The zero-point energy of springs on a graph of five sites and seven bonds

Each site has a position x and a momentum p = −i∂/∂x. Enclose the lowest eigenvalue E₀ of
  (a) 2H = Σ pᵢ² + x₁² + x₂² + x₃² + x₄² + x₅² + 4(x₁ − x₂)² + 4(x₁ − x₃)² + (x₂ − x₃)² + 4(x₂ − x₄)² + 4(x₂ − x₅)² + 4(x₃ − x₄)² + 4(x₃ − x₅)²
  (b) 2H = Σ pᵢ² + 2x₁² + x₂² + x₃² + 2x₄² + 2x₅² + (x₁ − x₂)² + (x₁ − x₃)² + (x₂ − x₃)² + (x₂ − x₄)² + (x₂ − x₅)² + (x₃ − x₄)² + (x₃ − x₅)²
  (c) 2H = Σ pᵢ² + 4x₁² + 4x₂² + 4x₃² + 4x₄² + 4x₅² + 3(x₁ − x₂)² + 3(x₁ − x₃)² + 3(x₂ − x₃)² + 3(x₂ − x₄)² + 3(x₂ − x₅)² + 3(x₃ − x₄)² + 3(x₃ − x₅)²

Bounds are rounded outwards (lower ones down, upper ones up), and the rounded matrix W has its diagonal lowered where the proof needs it. Percentages come from the rounded numbers as printed.

(a) The potential is xᵀKx/2, with K = [[9, −4, −4, 0, 0], [−4, 14, −1, −4, −4], [−4, −1, 14, −4, −4], [0, −4, −4, 9, 0], [0, −4, −4, 0, 9]]. Dropping the springs gives E₀ ≥ 5/2 = 2.5, and a product of Gaussians gives E₀ ≤ ½Σ√Kᵢᵢ = 9/2 + √14 ≤ 8.2417. The exact answer is ½ tr √K, so let W be a rounded, symmetric √K. With A = ∇ + Wx and R = K − W², 2H = A†·A + ΣWᵢᵢ + xᵀRx. If R is diagonally dominant then R ⪰ 0, and ½ tr W is a lower bound. The energy of the state exp(−xᵀWx/2) exceeds that by ¼ tr(RW⁻¹), which is at most (tr R)/(4w) if W ⪰ w > 0.

Keeping only the diagonal and the bonds, take W = [[2.3, −0.7, −0.7, 0, 0], [−0.7, 3.3, −0.4, −0.7, −0.7], [−0.7, −0.4, 3.3, −0.7, −0.7], [0, −0.7, −0.7, 2.3, 0], [0, −0.7, −0.7, 0, 2.3]].
Then R = [[2.73, −0.36, −0.36, −0.98, −0.98], [−0.36, 1.48, 0.17, −0.36, −0.36], [−0.36, 0.17, 1.48, −0.36, −0.36], [−0.98, −0.36, −0.36, 2.73, −0.98], [−0.98, −0.36, −0.36, −0.98, 2.73]], whose diagonal dominates by 0.05, 0.23, 0.23, 0.05, 0.05. So E₀ ≥ 6.75. Gershgorin's discs give w = 0.8, and E₀ ≤ 6.75 + 11.15/(4·0.8) = 655/64 ≤ 10.2344, which does not improve on the earlier upper bound.

Take W = [[2.78, −0.72, −0.72, −0.18, −0.18], [−0.72, 3.48, −0.36, −0.72, −0.72], [−0.72, −0.36, 3.48, −0.72, −0.72], [−0.18, −0.72, −0.72, 2.78, −0.18], [−0.18, −0.72, −0.72, −0.18, 2.78]].
Then R = [[0.17, −0.0112, −0.0112, −0.0684, −0.0684], [−0.0112, 0.2048, −0.0496, −0.0112, −0.0112], [−0.0112, −0.0496, 0.2048, −0.0112, −0.0112], [−0.0684, −0.0112, −0.0112, 0.17, −0.0684], [−0.0684, −0.0112, −0.0112, −0.0684, 0.17]], whose diagonal dominates by 0.0108, 0.1216, 0.1216, 0.0108, 0.0108. So E₀ ≥ 7.65. Gershgorin's discs give w = 0.96, and E₀ ≤ 7.65 + 0.9196/(4·0.96) ≤ 7.8895.

Hence 7.65 ≤ E₀ ≤ 7.8895, a gap of 4.4% of the upper bound on what the springs add (7.8895 − 2.5 = 5.3895). Numerically (uncertified) E₀ ≈ 7.7278, so the upper bound has 68% of the slack.

(b) Now K = [[4, −1, −1, 0, 0], [−1, 5, −1, −1, −1], [−1, −1, 5, −1, −1], [0, −1, −1, 4, 0], [0, −1, −1, 0, 4]]. Without springs, E₀ ≥ 1 + 3√2/2 ≥ 3.1213, and a product of Gaussians gives E₀ ≤ ½Σ√Kᵢᵢ = 3 + √5 ≤ 5.2361.

Take W = [[1.8, −0.3, −0.3, 0, 0], [−0.3, 2, −0.3, −0.3, −0.3], [−0.3, −0.3, 2, −0.3, −0.3], [0, −0.3, −0.3, 1.8, 0], [0, −0.3, −0.3, 0, 1.8]].
Then R = [[0.58, 0.05, 0.05, −0.18, −0.18], [0.05, 0.64, −0.07, 0.05, 0.05], [0.05, −0.07, 0.64, 0.05, 0.05], [−0.18, 0.05, 0.05, 0.58, −0.18], [−0.18, 0.05, 0.05, −0.18, 0.58]], whose diagonal dominates by 0.12, 0.42, 0.42, 0.12, 0.12. So E₀ ≥ 4.7. Gershgorin's discs give w = 0.8, and E₀ ≤ 4.7 + 3.02/(4·0.8) = 903/160 ≤ 5.6438, which does not improve on the earlier upper bound.

Take W = [[1.92, −0.26, −0.26, −0.04, −0.04], [−0.26, 2.14, −0.28, −0.26, −0.26], [−0.26, −0.28, 2.14, −0.26, −0.26], [−0.04, −0.26, −0.26, 1.92, −0.04], [−0.04, −0.26, −0.26, −0.04, 1.92]].
Then R = [[0.1752, −0.038, −0.038, 0.0168, 0.0168], [−0.038, 0.1392, −0.0044, −0.038, −0.038], [−0.038, −0.0044, 0.1392, −0.038, −0.038], [0.0168, −0.038, −0.038, 0.1752, 0.0168], [0.0168, −0.038, −0.038, 0.0168, 0.1752]], whose diagonal dominates by 0.0656, 0.0208, 0.0208, 0.0656, 0.0656. So E₀ ≥ 5.02. Gershgorin's discs give w = 1.08, and E₀ ≤ 5.02 + 0.804/(4·1.08) = 9371/1800 ≤ 5.2062.

Hence 5.02 ≤ E₀ ≤ 5.2062, a gap of 8.9% of the upper bound on what the springs add (5.2062 − 3.1213 = 2.0849). Numerically E₀ ≈ 5.1171, so the lower bound has 52% of the slack.

(c) Now K = [[10, −3, −3, 0, 0], [−3, 16, −3, −3, −3], [−3, −3, 16, −3, −3], [0, −3, −3, 10, 0], [0, −3, −3, 0, 10]]. Without springs, E₀ ≥ 5, and a product of Gaussians gives E₀ ≤ ½Σ√Kᵢᵢ = 4 + 3√10/2 ≤ 8.7435.

Keeping only the diagonal and the bonds, take W = [[2.8, −0.5, −0.5, 0, 0], [−0.5, 3.8, −0.5, −0.5, −0.5], [−0.5, −0.5, 3.8, −0.5, −0.5], [0, −0.5, −0.5, 2.8, 0], [0, −0.5, −0.5, 0, 2.8]].
Then R = [[1.66, 0.05, 0.05, −0.5, −0.5], [0.05, 0.56, 0.05, 0.05, 0.05], [0.05, 0.05, 0.56, 0.05, 0.05], [−0.5, 0.05, 0.05, 1.66, −0.5], [−0.5, 0.05, 0.05, −0.5, 1.66]], whose diagonal dominates by 0.56, 0.36, 0.36, 0.56, 0.56. So E₀ ≥ 8. Gershgorin's discs give w = 1.8, and E₀ ≤ 8 + 6.1/(4·1.8) = 637/72 ≤ 8.8473, which does not improve on the earlier upper bound.

Take W = [[3, −0.45, −0.45, −0.05, −0.05], [−0.45, 3.8, −0.45, −0.45, −0.45], [−0.45, −0.45, 3.8, −0.45, −0.45], [−0.05, −0.45, −0.45, 3, −0.05], [−0.05, −0.45, −0.45, −0.05, 3]].
Then R = [[0.59, −0.1875, −0.1875, −0.1075, −0.1075], [−0.1875, 0.75, −0.1875, −0.1875, −0.1875], [−0.1875, −0.1875, 0.75, −0.1875, −0.1875], [−0.1075, −0.1875, −0.1875, 0.59, −0.1075], [−0.1075, −0.1875, −0.1875, −0.1075, 0.59]], whose diagonal dominates by 0, 0, 0, 0, 0. So E₀ ≥ 8.3. Gershgorin's discs give w = 2, and E₀ ≤ 8.3 + 3.27/(4·2) = 6967/800 ≤ 8.7088.

Hence 8.3 ≤ E₀ ≤ 8.7088, a gap of 11% of the upper bound on what the springs add (8.7088 − 5 = 3.7088). Numerically E₀ ≈ 8.5212, so the lower bound has 54% of the slack.